Closed-form bounds for a C₂₀H₁₄ non-Kekulé diradical with four hexagons in the Hubbard model

The molecule is C₂₀H₁₄, with the SMILES [CH2]c1cc([CH2])c2ccc3ccc4ccccc4c3c2c1. Its 20 carbons, numbered in that order, have one π orbital each, and the 23 bonds are 1–2–3–4–5, 6–7–…–20, 2–20, 4–6, 6–19, 9–18 and 12–17. The Hamiltonian is H = −t Σ hᵢⱼ + U Σ nᵢ↑nᵢ↓, where hᵢⱼ = Σσ (c†ᵢσ cⱼσ + h.c.) hops along a bond. Here t = 1 and U = 6, so energies are in units of t.

We bracket E₀, the lowest energy of this finite lattice model with 20 π electrons, from the bond graph and its spectrum. Working figures are rounded, while bounds come from interval arithmetic.

Bounds are rounded outwards (lower ones down, upper ones up), and working figures to the nearest. Gaps and percentages come from the printed bounds, and a percentage after “at least” is rounded down.

The graph is bipartite, with the 11 atoms 1, 3, 5, 6, 8, 10, 12, 14, 16, 18 and 20 on one sublattice and nine on the other, so by Lieb's theorem the ground state has spin 1. Its adjacency matrix A has two zero eigenvalues, and the others are ±x, where y = x² solves y⁹ − 23y⁸ + 219y⁷ − 1130y⁶ + 3472y⁵ − 6561y⁴ + 7578y³ − 5112y² + 1805y − 251 = 0. So x = 2.52810, 2.20888, 1.84151, 1.55188, 1.47237, 1.23113, 1.10327, 0.80654 and 0.61548. Dropping the repulsion gives E₀ ≥ −2Σx ≥ −26.719.

Langer and Mattis's bound splits H − 30 by spin, into two copies of Tσ + 1.5Σsᵢ(nᵢσ − ½), where Tσ is one spin's hopping and sᵢ = 2nᵢ,−σ − 1 = ±1 is conserved. With s the diagonal matrix of those signs, each is at least −½tr√(A² + 2.25 − 1.5(As + sA)). Changing sign on one sublattice reverses only the last term, so by concavity it can be dropped:
E₀ ≥ 30 − tr√(A² + 2.25) ≈ 30 − 2(2.9396 + 2.6700 + 2.3751 + 2.1583 + 2.1019 + 1.9405 + 1.8620 + 1.7031 + 1.6214) − 2×1.5 = −11.7438, and the certified bound is E₀ ≥ −11.744.

Counting closed walks avoids the eigenvalues. From tr A² = 46, Jensen's inequality gives E₀ ≥ 30 − 20√(23/10 + 2.25) ≥ −12.662. The graph has 23 bonds, 34 two-bond paths, 49 three-bond paths, eight three-armed stars and four 6-cycles, so tr A⁴ = 2×23 + 4×34 = 182 and tr A⁶ = 2×23 + 12×34 + 6×49 + 12×8 + 12×4 = 892. The Gauss rule with these moments of y = x² has nodes at the roots of 127y² − 789y + 659, 0.9944 and 5.2182, with weights 13.8179 and 6.1821. It can only overestimate √(y + 2.25), whose fourth derivative is negative, so E₀ ≥ −11.784, which recovers 96% of the 0.918 that Jensen lost.

For upper bounds, let the two spins fill the negative levels of −A with opposite staggered potentials ±Δ. At Δ = 2.6, with ω = √(x² + Δ²), each eigenvalue ±x contributes −x²/ω to the hopping energy and Δ/ω to the total staggered moment.

x | eigenvalues | ω | x²/ω | Δ/ω
2.52810 | 2 | 3.6265 | 1.7624 | 0.7169
2.20888 | 2 | 3.4116 | 1.4302 | 0.7621
1.84151 | 2 | 3.1861 | 1.0644 | 0.8160
1.55188 | 2 | 3.0279 | 0.7954 | 0.8587
1.47237 | 2 | 2.9880 | 0.7255 | 0.8701
1.23113 | 2 | 2.8767 | 0.5269 | 0.9038
1.10327 | 2 | 2.8244 | 0.4310 | 0.9205
0.80654 | 2 | 2.7222 | 0.2390 | 0.9551
0.61548 | 2 | 2.6719 | 0.1418 | 0.9731
0.00000 | 2 | 2.6000 | 0.0000 | 1.0000

The hopping energy is −14.2332, and the moment per atom is m = 0.87763. Each atom's double occupancy is (1 − mᵢ²)/4, and uneven moments only lower the total, so this spin-density wave's repulsion is at most 30(1 − m²) ≈ 6.8930, and E₀ ≤ −7.340. A self-consistent unrestricted determinant reaches −7.370, with |n↑ − n↓| = 0.95 (1, 5), 0.89 (3, 7, 8, 10, 11, 13, 14, 15, 16, 20), 0.85 (18) and 0.84 (2, 4, 6, 9, 12, 17, 19) on the atoms in brackets.

A product of singlets puts the six-electron ground state on the hexagons {2, 3, 4, 6, 19, 20} and {9, 10, 11, 12, 17, 18} (at most −2.6485 each) and the two-electron one on 7–8, 13–14 and 15–16 (3 − √13 = −0.6056 each), and leaves one electron on each of atoms 1 and 5. The other eight bonds average to zero, so E₀ ≤ −7.113.

With the unrestricted determinant, −11.744 ≤ E₀ ≤ −7.370, a gap of 59% of that state's binding energy from separate atoms. A matrix-product state of bond dimension 200 reaches −9.208, so at least 42% of that gap is on the upper side. Redoing the closed-form constructions at other U gives:

U | E₀ ≥ | ≤ spin-density wave | ≤ product of singlets | gap to the best of these
0.5 | −24.582 | −24.246 | −19.847 | 1.4%
1 | −22.667 | −21.794 | −17.886 | 4.0%
2 | −19.435 | −17.060 | −14.527 | 14%
4 | −14.798 | −10.493 | −9.822 | 41%
8 | −9.638 | −5.608 | −5.512 | 72%
16 | −5.440 | −2.856 | −2.859 | 90%